A moment bootstrap for the infinite-U Hubbard model on the chain of face-sharing octahedra at n = 2/3

Spin-½ electrons move on an infinite one-dimensional lattice with sites A, B and C in each cell, and the operators c are projected so that no site is doubly occupied. Each cell's bonds, with the far end's cell offset in brackets, are of two types:
  α (in triangles): A–B, A–C, B–C
  β (between triangles): A–B(1), A–C(1), B–A(1), B–C(1), C–A(1), C–B(1)
Each site has six bonds.

  H = −Σ_bonds t T_ij,

with T_ij = Σ_σ (c†_iσ c_jσ + h.c.) and n_i = n_i↑ + n_i↓. Here t = 1. There are n = 2/3 electrons per site, or 2 per cell, and e is the ground-state energy per site. Which families of operators raise the lower bound on e most?

Bounds on e are rounded outwards (lower ones down, upper ones up), and a tiny safety margin can shift even round values. Gaps and percentages come from the rounded bounds.

For any operators O_a, the matrix ⟨O_a† O_b⟩ is positive semidefinite. The expectation values (moments) of a ground state averaged over the symmetries of H obey this. So the least energy of all symmetric moments that do, and that have the given density, is a lower bound, which a sum of squares certifies. Sites are named by position, so B1 is site B of cell 1. The equation of motion
  [c↑(A1), H] = −[c↑(B0) + c↑(C0) + c↑(B1) + c↑(C1) + c↑(B2) + c↑(C2)] + 0.5 n(A1) [c↑(B0) + c↑(C0) + c↑(B1) + c↑(C1) + c↑(B2) + c↑(C2)] − (S(A1)·σ [c(B0) + c(C0) + c(B1) + c(C1) + c(B2) + c(C2)])↑
suggests which O to try, with S_i the spin at i and σ the Pauli matrices.

Positive density matrices on single bonds, kept throughout, give e ≥ −2.0001. At that optimum the amplitudes g = ⟨c†_i↑ c_j↑⟩ around a site have Σg² = 6 × 0.167² ≈ 0.167, within Pauli's limit ⟨n↑⟩(1 − ⟨n↑⟩) = 0.333 × 0.667 ≈ 0.222. Operators are taken from windows: those of radius 0 to 3, counted in bonds, around the sites A0 B0 C0 A1 B1 C1 A2 B2 hold 8, 15, 21 and 27 sites. Taking as O every c_i and c†_i in the largest window gives −1.2796. That optimum has Σg² = 2 × 0.062² + 4 × 0.129² ≈ 0.074. The site is empty, spin up or spin down with probabilities 0.333, 0.3335 and 0.3335, and Cauchy–Schwarz limits Σg² to 0.333 × 0.3335 ≈ 0.111. With windows of radius 0, 1, 2 and 3 this bound is −1.4346, −1.3196, −1.2926 and −1.2796.

Upper bounds come from trial states. Uncorrelated sites, filled at random, have energy 0. A Fermi sea with one fixed spin direction on each site (a net spin of 0.33 per site) gives e ≤ −0.7888. Matrix-product states of bond dimension 16, 40 and 100 give e ≤ −0.8779, −0.9202 and −0.9375. A gap is the distance from a lower bound to −0.9375, relative to the energy 0.9375 gained over the uncorrelated sites.

Each round now tries every remaining family and keeps the best. One-site operators fill the window of radius 1, and the others that of radius 0, which has 17 bonds. Here a pair i, j is a bond; a triple i, j, k is any three connected sites; l is two bonds from i; ñ_i = n_i − 2/3. Adjoints and all spin components are included. The 5-site ρ is the density matrix of the sites A0 B0 C0 A1 B1. A ground state also has ⟨[H, O]⟩ = 0, which is tried for number-conserving O of low degree whose equation needs no new moments. Each entry is the rise of the rounded lower bound, in percent of the distance 0.3421 from −1.2796 to the upper bound, and 0 stands for anything under 0.05.
family | new moments at first | round 1 | round 2 | round 3 | round 4 | round 5
{n_i, S_i, c†_i c_j} | 96 | 0.4 | 4.6 | 0.1 | 0.1 | 0
c_i c_j | 38 | 0 | 8.7 | 0 | 0 | 0
ñ_i c_j | 88 | 24.4 | 9.8 | kept | kept | kept
S_i c_j | 129 | 43.6 | kept | kept | kept | kept
S_i S_j | 40 | 0 | 0 | 0 | 0 | 0
c_i c_j c_k | 621 | 0 | 0.4 | 0.6 | 0 | 0
c†_i c_l | 45 | 0 | 0 | 0 | 0 | 0
ñ_i c_l | 84 | 1.5 | 1.3 | 1.2 | 0.6 | kept
S_i c_l | 117 | 8.3 | 8.9 | 6.5 | kept | kept
S_i S_l | 32 | 0 | 0 | 0.1 | 0 | 0
5-site ρ | 240 | 24.9 | 7.7 | 1.6 | 0.2 | 0.3
⟨[H, O]⟩ = 0 | 0 | no equations | no equations | no equations | no equations | no equations
Once S_i c_j is in, the gain from c_i c_j grows from 0% to 8.7%. Once S_i c_j is in, the gain from {n_i, S_i, c†_i c_j} grows from 0.4% to 4.6%. Most of what 5-site ρ offered in round 1 is also supplied by S_i c_j.

In the ladder each row adds to those above it. The last columns are some uncertified means at one optimum. Sums and limits use their unrounded values.
added | moments | largest matrix | seconds for this solve alone | lower bound | gap | T_ij on α | T_ij on β | S_i·S_j on α | S_i·S_j on β | Σg² | its Cauchy–Schwarz limit
bonds only | 7 | 2 | <0.1 | −2.0001 | 113% | 0.667 | 0.667 | −0.104 | −0.094 | 0.167 | 0.111
c_i | 22 | 27 | <0.1 | −1.2796 | 36% | 0.250 | 0.515 | −0.149 | −0.123 | 0.074 | 0.111
S_i c_j | 151 | 61 | 0.2 | −1.1304 | 21% | 0.319 | 0.406 | −0.065 | −0.024 | 0.054 | 0.111
ñ_i c_j | 299 | 95 | 0.5 | −1.0969 | 17% | 0.290 | 0.404 | −0.036 | −0.029 | 0.051 | 0.111
S_i c_l | 440 | 117 | 0.8 | −1.0745 | 15% | 0.272 | 0.401 | −0.030 | −0.031 | 0.049 | 0.111
ñ_i c_l | 530 | 139 | 1 | −1.0725 | 14% | 0.271 | 0.401 | −0.031 | −0.034 | 0.049 | 0.111
5-site ρ | 700 | 139 | 2 | −1.0715 | 14% | 0.268 | 0.402 | −0.030 | −0.035 | 0.049 | 0.111
all the others at once | 1164 | 139 | 5 | −1.0705 | 14% | 0.269 | 0.401 | −0.032 | −0.038 | 0.049 | 0.111

From the bound −1.0715 after round 5, leaving out c_i costs 0.1121; S_i c_j costs 0.0749; S_i c_l costs 0.0166; ñ_i c_j costs 0.0085; ñ_i c_l costs 0.0022; 5-site ρ costs 0.0010.

The gap 0.1330 of the best bound splits among the terms of H by the difference of their uncertified means:
term | coefficient per site | mean in the bound | in the best trial state | part of the gap
T_ij on α bonds | −1 | 0.2686 | 0.2991 | −0.031
T_ij on β bonds | −2 | 0.4010 | 0.3192 | 0.164

Result: −1.0705 ≤ e ≤ −0.9375, a gap of 14%. The best mean-field energy found, −0.7888, is too high by 0.1487 to 0.2817.